Lower bounds from smaller clusters, for charges (−2, −1, +3, −1) of masses (10, 5, 3, 1) in a plane

Four point charges move in a continuous plane, with H = Σ pᵢ²/2mᵢ + Σᵢ<ⱼ qᵢqⱼ/rᵢⱼ and ħ = 1. Particles 1 to 4 have charges −2, −1, +3, −1 and masses 10, 5, 3, 1. E is the bottom of the spectrum, at zero total momentum. Labels such as 13 name groups of particles. Bound E by splitting H.

Bounds are rounded outwards (lower ones down, upper ones up). Gaps, and percentages of them, come from the printed numbers.

If H is split into pieces, E is at least the sum of their ground energies. An attraction −g/r with kinetic energy νk²/2, where the momentum k is conjugate to the separation, has the ground energy −2g²/ν. An isolated pair has ν = 1/mᵢ + 1/mⱼ:
attracting pairs | g | ν | energy alone
13 | 6 | 13/30 | −166.2
23 | 3 | 8/15 | −33.75
34 | 3 | 4/3 | −13.5

Drop the repulsions (12, 14, 24) and divide each particle's kinetic energy equally among its attractions. Rounded down, the pairs get ν₁₃ = 0.2111; ν₂₃ = 0.3111; ν₃₄ = 10/9, so E ≥ −2[36/0.2111 + 9/0.3111 + 9/(10/9)] ≥ −415.13. Better, particle 3 gives 0.97 to 13 and 0.03 to 23. Then ν₁₃ = 0.4233; ν₂₃ = 0.21; ν₃₄ = 1, and E ≥ −2[36/0.4233 + 9/0.21 + 9/1] ≥ −273.81.

At zero total momentum p₁ can be eliminated, and any combination Σcₙpₙ with cⱼ − cᵢ = 1 (and c₁ = 0) is conjugate to the separation of i and j. A semidefinite program picks
k₁₃ = 0.38p₂ + p₃ + 0.323p₄, ν₁₃ = 0.417
k₂₃ = −0.803p₂ + 0.197p₃ − 0.121p₄, ν₂₃ = 0.37
k₃₄ = 0.012p₂ − 0.024p₃ + 0.976p₄, ν₃₄ = 1.103
To three decimals, Σνk² is 0.299p₂² + 0.432p₃² + 1.1p₄² + 0.199p₂·p₃ + 0.2p₂·p₄ + 0.2p₃·p₄, and twice the kinetic energy is 0.3p₂² + 0.433p₃² + 1.1p₄² + 0.2p₂·p₃ + 0.2p₂·p₄ + 0.2p₃·p₄. Unrounded, the latter minus the former is positive semidefinite. So E ≥ −2[36/0.417 + 9/0.37 + 9/1.103] ≥ −237.63.

A triple can also keep part of a repulsion. Each takes a positive part of the kinetic form, which fixes its three ν (rounded here, with their shares of the isolated values; the rest of each is spent in triples that lack that pair). Its energy is at least inf (hφ)/φ for its Hamiltonian h and any φ > 0 (Barta). Here log φ is a polynomial of 255 terms in compactified distances, and Bernstein expansions verify the infimum. With optimized shares:
123: potential −5.46/r₁₃ − 2.67/r₂₃ + 2/r₁₂, with ν₁₃ = 0.3944 (91%), ν₂₃ = 0.4457 (84%), ν₁₂ = 0.2202 (73%). Its pair 13 alone would have −151.2, and the triple is above −157.808.
134: potential −0.54/r₁₃ − 2.04/r₃₄ + 2/r₁₄, with ν₁₃ = 0.03877 (8.9%), ν₃₄ = 0.55325 (41%), ν₁₄ = 0.38201 (35%). Its pair 13 alone would have −15.04, and the triple is above −15.373.
234: potential −0.33/r₂₃ − 0.96/r₃₄ + 1/r₂₄, with ν₂₃ = 0.07725 (14%), ν₃₄ = 0.65376 (49%), ν₂₄ = 0.51372 (43%). Its pair 23 alone would have −2.819, and the triple is above −2.851.
So E ≥ −157.808 − 15.373 − 2.851 ≥ −176.04.

From above, 200 correlated Gaussians give E ≤ −174.28, in ball arithmetic. Relative to that energy:
pieces | E ≥ | gap | seconds
pairs, equal shares | −415.13 | 138% | –
pairs, tuned shares | −273.81 | 57% | –
pairs, mixed momenta | −237.63 | 36% | 0.03
triples | −176.04 | 1.0% | 92
Thus −176.04 ≤ E ≤ −174.28, from the row for triples. Triples close 97% of the gap that pairs leave.

The rest is uncertified. The triples' own trial energies add up to −174.45, so up to about 90% of their gap comes from bounding them, and the rest from the splitting. With the repulsions dropped, the best triples would give about −232. In the Gaussian state the repulsion is 26.0 (12), 0.180 (14) and 0.0894 (24), or 41% of the pairs' gap of 63.35. Each triple's mean in that state exceeds its bound. The last column is the loss, relative to |E|, of the best splitting without that triple and its copies.
triple | mean | excess, over all copies | loss without it
123 | −156.714 | 1.094 | 26%
134 | −14.947 | 0.426 | 5.8%
234 | −2.621 | 0.230 | 1.1%

The relaxations' optimal ⟨1/r⟩, beside the Gaussian state's:
pairs | coupling | pairs' optimum | triples' optimum | Gaussians
12 | +2 | dropped | 13 | 13.0
13 | −6 | 57.6 | 55 | 55.0
14 | +2 | dropped | 0.40 | 0.0898
23 | −3 | 32.4 | 15 | 14.9
24 | +1 | dropped | not resolved | 0.0894
34 | −3 | 10.9 | 0.54 | 0.0899